Seven quantum particles joined as a network of 9 bonds: bounds from springs

Seven distinguishable particles of mass 1 move in the three-dimensional continuum at zero total momentum. They are bonded along 12, 13, 15, 17, 23, 24, 26, 34, 36, and H = Σpᵢ²/2mᵢ + Σ_bonds v(r), with ħ = 1. Bound the ground-state energy E for v = −1/√r and v = r^(3/2).

Bounds are rounded outwards (lower ones down, upper ones up), and the constants in their formulas in the safe direction. Percentages come from the printed numbers.

If the kinetic energy is at least Σap², with each p conjugate to its bond, then E is at least the sum of the lowest levels e(a) of ap² + v. The naive split divides each particle's 1/2m equally among its bonds. Any springs kr²/2 on the bonds give a split that wastes nothing: if their ground state has ⟨r²⟩ = (3/2)D on a bond, then a = kD²/2 and p = Σₗ⟨rₗ·r⟩pₗ/⟨r²⟩ (optimized Hall–Post). In the tables D, a and e are rounded down in turn, and sums count each bond of a row. For k = 1 the normal modes' z = ω² solve (z − 1)(z − 2)(z − 5)(z³ − 10z² + 27z − 14) = 0, and are 0.677, 1, 2, 3.64, 5, 5.68, so Σω = ΣD ≈ 9.76.
bonds | naive a | D | a
12, 13 | 1/8 + 1/8 = 1/4 | 1.000281 | 0.500281
15, 17 | 1/8 + 1/2 = 5/8 | 1.303285 | 0.849275
23 | 1/8 + 1/8 = 1/4 | 0.894427 | 0.399999
24, 26, 34, 36 | 1/8 + 1/4 = 3/8 | 1.065812 | 0.567977

For v = −1/√r, scaling gives e(a) ≥ −0.438042/a^(1/3). The best springs obey k ∝ 1/D^(5/4), solved by iteration (0.06 s) and rounded.
bond | naive e | e at k = 1 | tuned k | D | a | e
12 (×2) | −0.6954 | −0.5518 | 0.83 | 1.1191 | 0.5197 | −0.5449
15 (×2) | −0.5124 | −0.4626 | 0.39 | 2.0413 | 0.8125 | −0.4695
23 | −0.6954 | −0.5946 | 1 | 0.9611 | 0.4618 | −0.5668
24 (×4) | −0.6075 | −0.5290 | 0.75 | 1.2125 | 0.5513 | −0.5343
Summing over bonds gives E ≥ −5.5410 (naive), −4.7394 (k = 1) and −4.7328 (tuned k). Parabolas α + 0.0463 kr²/2 that touch v lie above it, so envelope theory gives Σα + (3/2)Σω ≤ −6.4928 + 12.0732 × √0.0463, and E ≤ −3.8949. A Gaussian with variances sD has ⟨H⟩ ≤ 3.0183/s − 7.2583/s^(1/4), so E ≤ −4.5944 at s = 1.97. Write it as exp(−ρ²/4s). Any function of this hyperradius ρ sees at most −0.67074∇² − 14.685/√ρ in 18 dimensions, the operator that reproduces those terms, so E ≤ −4.6192.
Thus −4.7328 ≤ E ≤ −4.6192. Relative to the best upper bound, the three splits fall short by 20%, 2.6% and 2.5%, and the envelope misses by 16%. Tuning the springs closes 5% of the gap left at k = 1.

For v = r^(3/2), scaling gives e(a) ≥ 2.70809 a^(3/7). The best springs obey k ∝ 1/D^(1/4), solved by iteration (0.06 s) and rounded.
bond | naive e | e at k = 1 | tuned k | D | a | e
12 (×2) | 1.494 | 2.012587 | 0.97 | 1.017343 | 0.501968 | 2.015493
15 (×2) | 2.214 | 2.524964 | 0.9 | 1.371040 | 0.845887 | 2.520642
23 | 1.494 | 1.828592 | 1 | 0.904431 | 0.408997 | 1.846109
24 (×4) | 1.778 | 2.125084 | 0.96 | 1.085655 | 0.565750 | 2.121509
Summing over bonds gives E ≥ 16.022 (naive), 19.404030 (k = 1) and 19.404415 (tuned k). Parabolas α + 1.45 kr²/2 that touch v lie above it, so envelope theory gives Σα + (3/2)Σω ≤ 2.894 + 14.273 × √1.45, and E ≤ 20.081. A Gaussian with variances sD has ⟨H⟩ ≤ 3.56808/s + 20.9458 s^(3/4), so E ≤ 19.421 at s = 0.429. Functions of its hyperradius see at most −0.792907∇² + 2.42172 ρ^(3/2) in 18 dimensions, so E ≤ 19.417.
Thus 19.404415 ≤ E ≤ 19.417. Relative to the best upper bound, the three splits fall short by 17%, 0.067% and 0.065%, and the envelope misses by 3.4%. Tuning the springs closes 3% of the gap left at k = 1.